Borromean windows of AAABB and its parts, in Morse wells

Particles move in the three-dimensional continuum at zero total momentum, with H = Σkᵢpᵢ² + gΣxᵢⱼ v(rᵢⱼ), p = −i∇ and v(r) = exp(−2r) − exp(−r). Here k = ħ²/2m is 1 for A and 1/3 for B, and x is 1.5 for AA, 1 for AB and 0 for BB. Like particles are bosons. For AAA, AAB, ABB, AAAB, AABB and AAABB, numbered as written, bound the critical g above which H has negative spectrum. Which can be bound while none of their parts is?

Bounds are rounded outwards (lower ones down, upper ones up), which can only narrow a proved window. The table's ratios come from the printed bounds, and are also rounded outwards.

Counting nodes at zero energy shows that p² + gv first binds at g₀ ∈ [1.8283, 1.8284]. So a pair binds at g₀(kᵢ + kⱼ)/x, which is in [2.437, 2.438] for AA and [2.437, 2.438] for AB.
If the kinetic energy T is at least Σaᵢⱼpᵢⱼ², with each pᵢⱼ conjugate to rᵢⱼ, then H ≥ 0 for g ≤ g₀ min(a/x). The naive shares (kᵢ + kⱼ)/(number of bodies − 1) drop each pair's overall motion, and Hall and Post's (kᵢ + kⱼ)(mᵢ + mⱼ)/Σm do not. Better still, take a simplex with squared edges Dᵢⱼ, put (Dⱼₗ − Dᵢₗ)/2Dᵢⱼ of each spectator's pₗ into pᵢⱼ, match T whenever pᵢ = −pⱼ and the rest vanish, and tune D until a is nearly proportional to x. Shares and their equations are exact rationals, used unrounded, and decimals of a/x are rounded down. In the other direction, a trial state has negative energy above g = ⟨T⟩/⟨−Σxv⟩.

AAA. For AA, the naive a/x = 2/3 gives 1.218, and Hall and Post's 8/9 gives 1.625. A Gaussian with ⟨r²⟩ ≈ 19.4 has ⟨T⟩ ≤ 0.4632 and ⟨Σxv⟩ ≤ −0.1920, so its energy is negative from g = 2.413.

AAB. For AA and AB, the naive a/x = (2/3, 2/3) gives 1.218, and Hall and Post's (8/15, 16/15) gives only 0.975. Edges D₁₂ = 36 and D₁₃ = 29 give p₁₂ = (p₁ − p₂)/2 and p₁₃ = (p₁ − p₃)/2 − (7/58)p₂. Matching needs
a₁₂ + (648/841) a₁₃ = 2
(1/4) a₁₂ + (962/841) a₁₃ = 4/3
so T = (53/40) p₁₂² + (841/960) (p₁₃² + p₂₃²). Now a/x ≥ (0.8833, 0.8760), and nothing binds up to 1.601. A Gaussian with ⟨r²⟩ ≈ (22.0, 18.0) has ⟨T⟩ ≤ 0.3542 and ⟨Σxv⟩ ≤ −0.1482, so its energy is negative from g = 2.391.

ABB. For AB, the naive a/x = 2/3 gives 1.218, and Hall and Post's 16/21 gives 1.392. Edges D₁₂ = 21 and D₂₃ = 23 give p₁₂ = (p₁ − p₂)/2 + (1/21)p₃ and p₂₃ = (p₂ − p₃)/2. Matching needs
1.2046 a₁₂ + (1/4) a₂₃ ≈ 1.333
0.5998 a₁₂ + a₂₃ ≈ 0.6667
so T ≈ 1.106 (p₁₂² + p₁₃²) + 0.003225 p₂₃². Now a/x ≥ 1.106, and nothing binds up to 2.022. A Gaussian with ⟨r²⟩ ≈ (19.4, 21.3) has ⟨T⟩ ≤ 0.2566 and ⟨Σxv⟩ ≤ −0.08534, so its energy is negative from g = 3.007.

AAAB. For AA and AB, the naive a/x = (4/9, 4/9) gives 0.812, and Hall and Post's (4/9, 8/9) gives 0.812. Edges D₁₂ = 34 and D₁₄ = 27 give p₁₂ = (p₁ − p₂)/2 and p₁₄ = (p₁ − p₄)/2 − (7/54)(p₂ + p₃). Matching needs
(3/2) a₁₂ + 0.7929 a₁₄ ≈ 2
(1/2) a₁₂ + 1.2743 a₁₄ ≈ 1.333
so T ≈ 0.9845 (p₁₂² + p₁₃² + p₂₃²) + 0.6600 (p₁₄² + p₂₄² + p₃₄²). Now a/x ≥ (0.6563, 0.6600), and nothing binds up to 1.199. A Gaussian with ⟨r²⟩ ≈ (21.3, 17.4) has ⟨T⟩ ≤ 0.5679 and ⟨Σxv⟩ ≤ −0.3175, so its energy is negative from g = 1.789.

AABB. For AA and AB, the naive a/x = (4/9, 4/9) gives 0.812, and Hall and Post's (1/3, 2/3) gives only 0.609. Edges D₁₂ = 72, D₁₃ = 64 and D₃₄ = 61 give p₁₂ = (p₁ − p₂)/2, p₁₃ = (p₁ − p₃)/2 − (1/16)p₂ − (3/128)p₄ and p₃₄ = (p₃ − p₄)/2. Matching needs
a₁₂ + (81/64) a₁₃ = 2
(1/4) a₁₂ + 1.4669 a₁₃ + (1/4) a₃₄ ≈ 1.333
0.9084 a₁₃ + a₃₄ ≈ 0.6667
so T ≈ 1.086 p₁₂² + 0.7220 (p₁₃² + p₁₄² + p₂₃² + p₂₄²) + 0.01080 p₃₄². Now a/x ≥ (0.7241, 0.7219), and nothing binds up to 1.319. A Gaussian with ⟨r²⟩ ≈ (21.0, 18.9, 18.2) has ⟨T⟩ ≤ 0.4609 and ⟨Σxv⟩ ≤ −0.2343, so its energy is negative from g = 1.968.

AAABB. For AA and AB, the naive a/x = (1/3, 1/3) gives 0.609, and Hall and Post's (8/27, 16/27) gives only 0.541. Edges D₁₂ = 77, D₁₄ = 66 and D₄₅ = 59 give p₁₂ = (p₁ − p₂)/2, p₁₄ = (p₁ − p₄)/2 − (1/12)(p₂ + p₃) − (7/132)p₅ and p₄₅ = (p₄ − p₅)/2. Matching needs
(3/2) a₁₂ + (49/36) a₁₄ = 2
(1/2) a₁₂ + 1.6549 a₁₄ + (1/4) a₄₅ ≈ 1.333
1.1987 a₁₄ + a₄₅ ≈ 0.6667
so T ≈ 0.8301 (p₁₂² + p₁₃² + p₂₃²) + 0.5546 (p₁₄² + p₁₅² + p₂₄² + p₂₅² + p₃₄² + p₃₅²) + 0.001853 p₄₅². Now a/x ≥ (0.5533, 0.5546), and nothing binds up to 1.011. A Gaussian with ⟨r²⟩ ≈ (21.2, 18.4, 16.6) has ⟨T⟩ ≤ 0.6721 and ⟨Σxv⟩ ≤ −0.4464, so its energy is negative from g = 1.506.

Sums of correlated Gaussians (their number and time in brackets) give upper bounds. The last column is the critical g relative to the g at which one of the cluster's pairs first binds, so it is at most 1.
cluster | critical g ≥ | ≤, small basis | ≤, large basis | ratio
AAA | 1.625 | 1.946 (8, 0.5 s) | 1.943 (32, 6.1 s) | [0.666, 0.798]
AAB | 1.601 | 1.935 (8, 0.2 s) | 1.924 (32, 2.7 s) | [0.656, 0.790]
ABB | 2.022 | 2.310 (8, 0.3 s) | 2.299 (32, 2.2 s) | [0.829, 0.944]
AAAB | 1.199 | 1.543 (6, 0.6 s) | 1.531 (28, 12 s) | [0.491, 0.629]
AABB | 1.319 | 1.672 (10, 0.9 s) | 1.668 (48, 21 s) | [0.541, 0.685]
AAABB | 1.011 | 1.330 (6, 1.8 s) | 1.324 (28, 42 s) | [0.414, 0.544]
AAA is bound with no bound part for 1.943 < g ≤ 2.437. AAB is bound with no bound part for 1.924 < g ≤ 2.437. ABB is bound with no bound part for 2.299 < g ≤ 2.437. AAAB is bound with no bound part for 1.531 < g ≤ 1.601. AABB has negative spectrum before any pair does, but AAB is only excluded up to 1.601, so which of them binds first is undecided. AAABB has negative spectrum before any pair does, but AAAB is only excluded up to 1.199, so which of them binds first is undecided.